The lowest energy per electron in the pair-hopping model on the square lattice of staggered dimers

Spin-½ electrons move on an infinite two-dimensional lattice with sites A and B in each cell. Each cell's bonds, with the far end's cell offset in brackets, are of three types:
  α (dimers): A–B, with t = 1, W = 2
  β (between dimers): B–A(1,0), B–A(0,1), with t = 0.7, W = 0.98
  γ (between dimers): B–A(1,1), with t = 0.7, W = 0.98
Each site has four bonds.

  H = Σ_bonds [−t T_ij − W P_ij] + Σ_sites U d_i,

with T_ij = Σ_σ (c†_iσ c_jσ + h.c.), n_i = n_i↑ + n_i↓, d_i = n_i↑ n_i↓ and P_ij = c†_i↑ c†_i↓ c_j↓ c_j↑ + h.c. Here U = 4. What is the least x = x_c for which H + xN ≥ 0 at every electron number N? Then −x_c is the infimum of the energy per electron.

Bounds are rounded outwards (lower ones down, upper ones up), and Lanczos's values of Δ up. Percentages come from the printed bounds.

A lower bound on x_c. A pair of energy Δ shows that x_c ≥ −Δ/2. At wave vector k the one-electron levels solve ε² − 2.47 − 2.38 cos k₁ − 2.38 cos k₂ − 1.4 cos(k₁ + k₂) − 0.98 cos(k₁ − k₂) = 0. Apply c†_A↑ c†_A↓ + c†_B↑ c†_B↓, summed over the cells R with phase exp(ik·R) at k = (0, 0), to the empty lattice. Lanczos's recursion from this state has the diagonal elements −0.94, 0, 0, 0, 0 and squared couplings 9.88, 71246/6175, ≈9.6955, ≈9.6329. Numbers marked ≈ are rounded from exact fractions, which the later steps use. Two vectors give Δ = −0.47 − √(0.2209 + 9.88) ≤ −3.6481, and further ones −4.8761, −5.4060 and −5.6678.
A larger basis has every configuration, up to translation, that H reaches in a few steps from a pair within one site. With 122 of them, the lowest Δ is about −5.855 at k = (0, 0), −5.331 at (0, π/2), −4.030 at (0, π), −4.424 at (2π/3, −2π/3), −4.147 at (2π/3, 2π/3), −3.873 at (π, π/2) and −3.243 at (π, π). At k = (0, 0) the proved bounds are:
steps | configurations | x_c is at least
1 | 10 | 1.8240
2 | 26 | 2.4502
3 | 50 | 2.7211
4 | 82 | 2.8523
6 | 170 | 2.9723
9 | 362 | 3.0374
12 | 626 | 3.0630
One electron at k = (0, 0) has energy at most −3.1000, so x_c ≥ 3.1, which is better.

An upper bound. Spread the terms of one cell of H + xN over equivalent places in a cluster operator h, or in several (I, II, …). The whole is then a positive sum of symmetric copies of these, so if the empty state is lowest in each, it is an exact ground state. The table has the least x for which this was proved, with each type of term's total shared equally and with the shares optimized. In equal sharing, each of several clusters counts once for every symmetric copy that it has per cell. All sites are equivalent. Sites are named by position, so B10 is site B of cell (1,0).
row | sites | bonds | equal weights | optimized | excess over 3.1 | seconds
(a) | A00 B00; B00 A11; B00 A01 | 1α; 1γ; 1β | 5.124 | 3.344 | 7.9% | <0.1
(b) | A00 B00 A01; A00 B00 A11 | 1α 1β; 1α 1γ | 3.740 | 3.268 | 5.4% | <0.1
(c) | B00 A01 B01 A11 | 1α 2β 1γ | 3.307 | 3.230 | 4.2% | <0.1
(d) | A00 B00 A01 A11 | 1α 1β 1γ | 4.034 | 3.229 | 4.2% | <0.1
(e) | A00 B00 A01 B01 A11 | 2α 2β 1γ | 3.560 | 3.205 | 3.4% | 0.1
(f) | A00 B00 A01 A10 A11 | 1α 2β 1γ | 4.335 | 3.204 | 3.4% | <0.1
(g) | B00 A01 B01 A10 B10 A11 | 2α 4β 1γ | 3.408 | 3.190 | 2.9% | 0.1
(h) | A00 B00 A01 B01 A10 A11 | 2α 3β 1γ | 3.840 | 3.188 | 2.8% | 0.3
(i) | A00 B00 A01 B01 A10 B10 A11 | 3α 4β 1γ | 3.962 | 3.177 | 2.5% | 0.6
(j) | A00 B00 A01 B01 A10 B10 A11 B11 | 4α 4β 1γ | 4.522 | 3.168 | 2.2% | 4

Row (a), with sites numbered from 1 as listed, has bonds α 12 in I, γ 12 in II and β 12 in III. At x = 3.35, take
  h on I = −T_12 − 2 P_12 + 3.394(d_1 + d_2)/2 + 2.16(n_1 + n_2)/2.
  h on II = −0.7 T_12 − 0.98 P_12 + 1.535(d_1 + d_2)/2 + 1.513(n_1 + n_2)/2.
  h on III = −1.4 T_12 − 1.96 P_12 + 3.071(d_1 + d_2)/2 + 3.027(n_1 + n_2)/2.
With 1, 2, … electrons the lowest levels are all positive: about 0.08, 0.003, 3.94, 7.71 on I; 0.06, 0.003, 2.34, 4.56 on II; 0.11, 0.007, 4.68, 9.13 on III. So x_c ≤ 3.35. The table's 3.344 has a separate certificate, not shown, with less rounded coefficients.

Row (b) has bonds α 12, β 23 in I and α 12, γ 23 in II. At x = 3.27, take
  h on I = −0.49 T_12 − 1.4 T_23 − 1.141 P_12 − 1.96 P_23 + 1.242 d_1 + 2.323 d_2 + 1.49 d_3 + 0.393 n_1 + 2.096 n_2 + 1.499 n_3.
  h on II = −0.51 T_12 − 0.7 T_23 − 0.859 P_12 − 0.98 P_23 + 0.801 d_1 + 1.342 d_2 + 0.802 d_3 + 0.49 n_1 + 1.341 n_2 + 0.721 n_3.
The levels are all positive: about 0.05, 0.002, 0.94, 2.57, 7.71, 13.03 on I; 0.04, 0.0009, 0.82, 2.02, 4.92, 8.05 on II. So x_c ≤ 3.27. The table's 3.268 has a separate certificate.

Row (c) has bonds α 23, β 12 34, γ 14. At x = 3.23, take
  h = −T_23 − 1.4(T_12 + T_34)/2 − 0.7 T_14 − 2 P_23 − 1.96(P_12 + P_34)/2 − 0.98 P_14 + 3.112(d_1 + d_4)/2 + 4.888(d_2 + d_3)/2 + 2.895(n_1 + n_4)/2 + 3.565(n_2 + n_3)/2.
The levels are all positive: about 0.06, 0.0006, 1.79, 3.47, 6.67, 9.92, 15.42, 20.92. So x_c ≤ 3.23.

Row (g) has bonds α 23 45, β 12 14 36 56, γ 16. At x = 3.19, take
  h = −(T_23 + T_45)/2 − 1.4(T_12 + T_14 + T_36 + T_56)/4 − 0.7 T_16 − 2(P_23 + P_45)/2 − 1.96(P_12 + P_14 + P_36 + P_56)/4 − 0.98 P_16 + 2.87(d_1 + d_6)/2 + 5.13(d_2 + d_3 + d_4 + d_5)/4 + 2.937(n_1 + n_6)/2 + 3.443(n_2 + n_3 + n_4 + n_5)/4.
The levels are all positive: about 0.03, 0.0001, 0.41, 0.86, 2.14, 3.41, 5.71, 7.98, 10.56, 13.18, 16.95, 20.76. So x_c ≤ 3.19.

Row (j) is best, and equal weights reach only 3.307. Result: 3.1 ≤ x_c ≤ 3.168. So no larger complex can lie more than 0.068 per electron below the best of the trial states. The upper bound comes from row (j), by a separate certificate that is not shown.